Young-diagram inequalities for the SU(3) twisted triangular tube

For each n ∈ ℤ, the sites aₙ, bₙ and cₙ have three states (colours), P swaps two sites, and

H = Σₙ [P(aₙ, bₙ) + P(bₙ, cₙ) + P(aₙ, cₙ) + P(aₙ, aₙ₊₁) + P(bₙ, bₙ₊₁) + P(cₙ, cₙ₊₁) + P(aₙ, bₙ₊₁) + P(bₙ, cₙ₊₁) + P(cₙ, aₙ₊₁)].

Bound the ground-state energy per cell, e, in exact rationals.

Bounds and percentage ranges are rounded outwards (lower ends down, upper ends up), but values after ≈ are rounded to the nearest. The gap and percentages come from the printed bounds.

Averaged over n, let x = ⟨P(aₙ, bₙ) + P(aₙ, cₙ) + P(bₙ, cₙ)⟩/3, y = ⟨P(aₙ, aₙ₊₁) + P(bₙ, bₙ₊₁) + P(cₙ, cₙ₊₁)⟩/3 and z = ⟨P(aₙ, bₙ₊₁) + P(bₙ, cₙ₊₁) + P(cₙ, aₙ₊₁)⟩/3, so that e = 3x + 3y + 3z. A block here is two groups of sites, with one coupling inside each and one between them. The sum P(A) of all swaps in a group equals Σ(column − row) over the boxes of its Young diagram, which has at most three rows and is written by row lengths. The swaps across are P(A; B) = P(A ∪ B) − P(A) − P(B), and α⊗β → γ gives the diagrams of A, B and A ∪ B. A block's lowest level, averaged over its images under the lattice's symmetries, is a linear inequality on the means, and a linear program combines these.

Single bonds give x ≥ −1, y ≥ −1 and z ≥ −1, so e ≥ −3 − 3 − 3 = −9. Such blocks of three gain nothing in x, y and z alone.

Blocks of four sites:
- P(a₁, c₁; b₁, a₂) is least for [11]⊗[2] → [211], at −2 + 1 − 1 = −2, tied with [2]⊗[11] → [211] and [2]⊗[2] → [22], so 2x + y + z ≥ −2 (the last optimum had −4).
- P(c₁, a₃; a₂, c₂) is least for [11]⊗[2] → [211], at −2 + 1 − 1 = −2, tied with [2]⊗[11] → [211] and [2]⊗[2] → [22], so y + z ≥ −1 (was −2).
Then e = (3/2)(2x + y + z) + (3/2)(y + z) ≥ −3 − 3/2 = −9/2 = −4.5. An optimal point is x = −1/2, y = −1/2, z = −1/2.

Blocks of five sites:
- 2P(c₁, b₂, a₃; a₂, c₂) + P(a₂, c₂) is least for [21]⊗[2] → [221], at 2(−2 − 0 − 1) + 1 = −5, tied with [3]⊗[11] → [311], so 5x + 4y + 4z ≥ −5 (was −13/2).
Then e = (3/5)(5x + 4y + 4z) + (3/5)(y + z) ≥ −3 − 3/5 = −18/5 = −3.6. An optimal point is x = −1/5, y = −4/5, z = −1/5.

Blocks of six sites:
- P(a₁, c₁, b₂, a₃, b₃; a₂) is least for [32]⊗[1] → [321], at 0 − 2 = −2, tied with [41]⊗[1] → [411], so x + 2y + 2z ≥ −2 (was −11/5).
Then e = (1/2)(5x + 4y + 4z) + (1/2)(x + 2y + 2z) ≥ −5/2 − 1 = −7/2 = −3.5. An optimal point is x = −1/3, y = −1/3, z = −1/2.

Bring in the uncoupled p = ⟨P(aₙ, cₙ₊₁) + P(bₙ, aₙ₊₁) + P(cₙ, bₙ₊₁)⟩/3, q = ⟨P(aₙ, bₙ₊₂) + P(bₙ, cₙ₊₂) + P(cₙ, aₙ₊₂)⟩/3, r = ⟨P(aₙ, cₙ₊₂) + P(bₙ, aₙ₊₂) + P(cₙ, bₙ₊₂)⟩/3 and t = ⟨P(aₙ, aₙ₊₂) + P(bₙ, bₙ₊₂) + P(cₙ, cₙ₊₂)⟩/3, which must cancel in the end:
- 3P(c₁, b₂, a₃; a₂, c₂) − P(c₁, b₂, a₃) is least for [21]⊗[2] → [221], at 3(−2 − 0 − 1) − 0 = −9, tied with [3]⊗[11] → [311] and [3]⊗[2] → [32], so 6x + 6y + 6z − 2p − q ≥ −9.
- 4P(b₁, c₁, a₂, b₂, a₃; c₂) + P(b₁, c₁, a₂, b₂, a₃) is least for [221]⊗[1] → [222], at 4(−3 + 2) + (−2) = −6, tied with [32]⊗[1] → [321], so 10x + 6y + 9z + 3p + q + r ≥ −6.
- 4P(a₁, c₁, b₂, a₃, b₃; a₂) + P(a₁, c₁, b₂, a₃, b₃) is least for [221]⊗[1] → [222], at 4(−3 + 2) + (−2) = −6, tied with [32]⊗[1] → [321], so 6x + 9y + 9z + 2p + 2q + r + t ≥ −6.
- 4P(a₁, c₁, b₂, c₂, a₃; a₂) + P(a₁, c₁, b₂, c₂, a₃) is least for [221]⊗[1] → [222], at 4(−3 + 2) + (−2) = −6, tied with [32]⊗[1] → [321], so 10x + 9y + 6z + 3p + q + t ≥ −6.
- −3P(a₁, b₁, b₂; a₃) + P(a₁, b₁, b₂) is least for [111]⊗[1] → [211], at −3(−2 + 3) + (−3) = −6, tied with [21]⊗[1] → [31] and [3]⊗[1] → [4], so x + y + z − 3p − 3r − 3t ≥ −6.
Then e = (54/191)(x + 2y + 2z) + (36/191)(6x + 6y + 6z − 2p − q) + (27/382)(10x + 6y + 9z + 3p + q + r) + (9/382)(6x + 9y + 9z + 2p + 2q + r + t) + (27/382)(10x + 9y + 6z + 3p + q + t) + (6/191)(x + y + z − 3p − 3r − 3t) ≥ −108/191 − 324/191 − 81/191 − 27/191 − 81/191 − 36/191 = −657/191 ≈ −3.4398. An optimal point is x = −56/191, y = −436/955, z = −379/955, p = 154/191, q = 97/191, r = 302/955, t = 473/955.

All two-group blocks of up to six among nine consecutive sites (ordered a₁, b₁, c₁, a₂, …), with 9 unknowns, stay at −657/191. The uncoupled p, q, r and t were picked with hindsight, by trying subsets of the means in this program's certificate.

From above, take products of antisymmetrized blocks. A swap is −1 inside one, and between blocks its mean is the chance of equal colours. Periods of 1, 2, 3 and 4 cells were searched.
- Single sites, repeated every three cells: give colour 1 to a₁, c₂, b₃, colour 2 to b₁, a₂, c₃ and colour 3 to c₁, b₂, a₃. Then x = 0, y = 0 and z = 0, so e ≤ 0.
- Pairs: nothing lower was found.
- Up to three sites, repeated every cell: antisymmetrize a₁b₁c₁ in a singlet. Then x = −1, y = 1/3 and z = 1/3, so e ≤ −1.

Numerically, weighted clusters of 9 sites certify e ≥ −3.00001 (2 s for the best cluster tried), and a matrix-product state of bond dimension 32 certifies e ≤ −2.421 (5 s). The gap between the rational bounds −657/191 and −1 is 2.44, about 45% of the best upper bound's depth below the infinite-temperature energy of 3. By the numerical bounds, the rational lower bound's own error is 18 to 42% of that gap.

The matrix-product state has x = −0.505, y = −0.161, z = −0.141, p = 0.832, q = 0.524, r = 0.237 and t = 0.218 (uncertified).

With coupling J on the z bonds, e = 3x + 3y + 3Jz. Keep to coupled pairs. Other blocks then matter too:
- P(a₁, b₂; b₁, a₂) is least for [11]⊗[2] → [211], at −2 + 1 − 1 = −2, tied with [2]⊗[11] → [211] and [2]⊗[2] → [22], so x + y ≥ −1.
- P(a₁, c₁, b₂, c₂, a₃; a₂) is least for [32]⊗[1] → [321], at 0 − 2 = −2, tied with [41]⊗[1] → [411], so 2x + 2y + z ≥ −2.
- P(b₁, c₁, a₂, b₂, a₃; c₂) is least for [32]⊗[1] → [321], at 0 − 2 = −2, tied with [41]⊗[1] → [411], so 2x + y + 2z ≥ −2.
- P(a₁, a₂; c₁, b₂) is least for [11]⊗[2] → [211], at −2 + 1 − 1 = −2, tied with [2]⊗[11] → [211] and [2]⊗[2] → [22], so x + z ≥ −1.

J | optimal x, y, z | e ≥
0 to 1/2 | −1, 0, 0 | −3
1/2 to 1 | −1/3, −1/2, −1/3 | −5/2 − J
1 to 4/3 | −1/3, −1/3, −1/2 | −2 − (3/2)J
4/3 to 4 | 0, 0, −1 | −3J